A donor and its image at an impenetrable interface

Let r₁ and r₂ be the distances from z = −5 and z = 5 on the axis. An electron is kept to z > 0, with ψ = 0 on the boundary and H = −½∇² − 0.8/r₁ − 1/r₂ (its own image is neglected), in effective atomic units. Enclose E, the lowest level with L_z = 1, in the 3D continuum.

Bounds are rounded outwards (lower ones down, upper ones up), as are the least and greatest ratios before they are added. Gaps come from the printed numbers.

Removing the wall and merging the charges gives E ≥ −81/200. Dropping the image and moving the wall up to the nucleus instead gives E ≤ −1/18.

With ξ, η = (r₁ ± r₂)/10 and ψ = (x + iy) f(ξ)g(η), 2r₁r₂(H − ε)ψ/ψ = α(ξ) + β(η), where
  αf = (1 − ξ²)f″ − 4ξf′ − (50εξ² + 18ξ)f,
  βg = (η² − 1)g″ + 4ηg′ + (50εη² − 2η)g.
For positive f and g that vanish at the wall, min α + min β ≥ 0 proves E ≥ ε, and max α + max β ≤ 0 proves E ≤ ε, since (H − ε)ψ/ψ then has one sign (Barta). Write ε = −p²/50. Put t = (ξ − 1)/(ξ + 1) in f and η = 1 − t in g, with derivatives in t from now on. The form f = e^(−pξ)(ξ + 1)^σ u(t), with σ = 9/p − 2, keeps α bounded. When a quotient's numerator and denominator are expanded in t^j(1 − t)^(n − j), it is a weighted mean of the ratios of their coefficients.

At p = 3.11:
  96721αu = −(96721t − 193442t² + 96721t³)u″ − (193442 − 1223735.24t − 172916t²)u′ + (224810.4241 − 163742t)u,
  u = 6 + t,
  α = (1155420.5446 + 466093.6641t + 9174t²)/[96721(6 + t)],
  with ratios 1155420.5446/580326 ≈ 1.991, 2776934.7533/1257373 ≈ 2.209, 1630688.2087/677047 ≈ 2.409.
  βg = −(2t − t²)g″ − (4 − 4t)g′ − (11.6721 − 21.3442t + 9.6721t²)g, and a finite β needs g″(1) = 0,
  g = (1 − t)(47 − 67t + 67t² − 39t³ + 15t⁴ − 2t⁵) = 47 − 114t + 134t² − 106t³ + 54t⁴ − 17t⁵ + 2t⁶,
  β = (−92.5887 + 177.2081t − 390.6808t² + 741.304t³ − 915.536t⁴ + 612.7191t⁵ − 187.7699t⁶ + 19.3442t⁷)/(47 − 67t + 67t² − 39t³ + 15t⁴ − 2t⁵),
  with ratios −92.5887/47 ≈ −1.970, −470.9128/262 ≈ −1.797, −1271.7949/652 ≈ −1.951, −1794.583/936 ≈ −1.917, −1553.5705/834 ≈ −1.863, −879.1141/461 ≈ −1.907, −282/147 ≈ −1.918, −36/21 ≈ −1.714.
Since 1.99 − 1.97 > 0, E ≥ −0.19345.

At p = 3.07:
  94249αu = −(94249t − 188498t² + 94249t³)u″ − (188498 − 1170271.72t − 175604t²)u′ + (173579.1201 − 169598t)u,
  u = 36 + 5t,
  α = (5306358.3236 + 613726.2005t + 30030t²)/[94249(36 + 5t)],
  with ratios 5306358.3236/3392964 ≈ 1.5639, 11226442.8477/7257173 ≈ 1.5469, 5950114.5241/3864209 ≈ 1.5398.
  βg = −(2t − t²)g″ − (4 − 4t)g′ − (11.4249 − 20.8498t + 9.4249t²)g,
  g = (1 − t)(9 − 13t + 13t² − 7t³ + 2t⁴) = 9 − 22t + 26t² − 20t³ + 9t⁴ − 2t⁵,
  β = (−14.8241 + 24.1719t − 76.3952t² + 181.5454t³ − 211.3221t⁴ + 107.6739t⁵ − 18.8498t⁶)/(9 − 13t + 13t² − 7t³ + 2t⁴),
  with ratios −14.8241/9 ≈ −1.6471, −64.7727/41 ≈ −1.5798, −177.8972/83 ≈ −2.1433, −178.7984/95 ≈ −1.8821, −105.6996/64 ≈ −1.6516, −44/24 ≈ −1.8333, −8/4 ≈ −2.0000.
Since 1.564 − 1.579 < 0, E ≤ −0.18849.

Polynomials fitted to flatten α and β do better, and are checked exactly. Numerical solutions guide the fits and each ε. The ranges are taken at ε ≈ E, and gaps are relative to the free level's binding 1/8 for charge 1.
degree | range of α | range of β | lower | upper | relative gap | seconds
2 | 3.0e-6 | 12 | −0.43 | −0.12 | 2.5 | 0.2
3 | 3.3e-8 | 2.2 | −0.229 | −0.184 | 0.36 | 0.2
4 | 7.7e-10 | 1.1 | −0.202 | −0.185 | 0.14 | 0.2
6 | 1.3e-12 | 0.024 | −0.19145 | −0.19112 | 0.0026 | 0.1
8 | 6.2e-15 | 5.5e-4 | −0.1912855 | −0.1912780 | 6.0e-5 | 0.2
11 | 6.0e-16 | 2.9e-6 | −0.191281820 | −0.191281780 | 3.2e-7 | 0.2
α and β approach the separation constants 1.843 and −1.843 (uncertified).

Varying the nucleus's z:
nucleus's z | lower | upper
3.5 | −0.19972 | −0.19971
4.5 | −0.19447 | −0.19446
5 | −0.19129 | −0.19128
7 | −0.17860 | −0.17859